Glauber dynamics of the Ising antiferromagnet on the triangular lattice with a site on every edge

Every site of the triangular lattice with a site on every edge (each corner site has 6 neighbours; each edge site has 2 neighbours) has a spin + or −. A configuration's weight has a factor 2/3 per bond with equal spins. At rate 1 each site is redrawn given the rest. Bound the generator's least nonzero decay rate Δ, for all large periodic systems whose sides are multiples of 6 cells.

All bounds and ranges are rounded outwards (lower limits down, upper ones up). The percentage width comes from the printed bounds.

Dobrushin's bound. A one-site difference between two coupled copies heals at rate 1. It spreads to a neighbour no faster than its influence, the total variation by which it changes that neighbour's law. So Δ ≥ 1 − Σ influence. Throughout, outside neighbours are treated as independent, even if shared or adjacent, which only adds cases. A site's law, as one neighbour (the partner) changes, with one row for each value of its odds:
other neighbours | odds +:− without the partner | P(+) if the partner is +, − | influence (decimals rounded up)
corner site:
+++++ | 32:243 | 64/793, 16/97 | 0.0843
++++− | 8:27 | 16/97, 4/13 | 180/1261
+++−− | 2:3 | 4/13, 1/2 | 5/26
++−−− | 3:2 | 1/2, 9/13 | 5/26
+−−−− | 27:8 | 9/13, 81/97 | 180/1261
−−−−− | 243:32 | 81/97, 729/793 | 0.0843
edge site:
+ | 2:3 | 4/13, 1/2 | 5/26
− | 3:2 | 1/2, 9/13 | 5/26
Here weighting corner and edge sites 7:4 multiplies each term by the neighbour's weight over the site's, and 1 − max((24/7)·5/26, (7/2)·5/26) gives Δ ≥ 17/52.

Pairs. Minus the generator is a sum H of projectors hₓ = 1 − (conditional average over site x), which commute unless adjacent, so H² ≥ H + Σ{h,h′} over bonds. Also {h,h′} ≥ −c(th + h′/t) for any t > 0, with c the two sites' maximal correlation given the rest. The largest distinct values:
their odds without each other | joint weights | c²
2:3, 2:3 | [[4,9], [9,9]] | 45²/(13·18·13·18) = 25/676
So the largest c equals the largest influence, and this gains nothing on Dobrushin.

Clusters. A semidefinite program shares the products in H² among the bonds and the connected sets of k sites, so that each set's Σb{h,h′} + Σah is ≥ 0 for every boundary. Then Δ ≥ 1 − Σa, summed over the sets that contain a site.
k | shapes | boundary cases | Δ ≥ (each a constant) | Δ ≥ (each a depends on the neighbours) | unknowns in the latter | seconds
2 | 1 | 12 | 0.333 | 0.357 | 16 | 0.02
3 | 2 | 48 | 0.333 | 0.367 | 54 | 0.05
4 | 2 | 88 | 0.349 | 0.372 | 84 | 0.3
5 | 4 | 259 | 0.356 | 0.374 | 158 | 6
Without the positive products of non-neighbours, k = 5 gives 0.366.

Upper bound. Δ ≤ ⟨H²⟩/⟨H⟩ for any test function. Take Σεₓuₓ, with u = 1, −1 on +, − and ε alternating in sign, of size 2:1 on corner and edge sites. With dₓ = hₓuₓ, the ratio is 1 + 2Σ_bonds Re(ε*ε′)⟨dd′⟩/Σ_sites |ε|²⟨d²⟩. Each average lies between its extremes over all boundary conditions of a surrounding patch:
patch | ⟨d²⟩ corner | ⟨d²⟩ edge | ⟨dd′⟩ | Δ ≤
8 sites (0.01 s) | 0.766 to 0.804 | 0.911 to 0.935 | 0.147 to 0.155 | 0.415
10 sites (0.01 s) | 0.771 to 0.803 | 0.914 to 0.932 | 0.147 to 0.155 | 0.413
14 sites (0.03 s) | 0.779 to 0.802 | 0.92 to 0.925 | 0.149 to 0.155 | 0.403
20 sites (0.4 s) | 0.786 to 0.8 | 0.921 to 0.924 | 0.151 to 0.154 | 0.394
Per cell, the last is 1 + (−24·0.151)/(4·0.8 + 3·0.924). So 0.374 ≤ Δ ≤ 0.394, a width of 5.1% of the upper bound.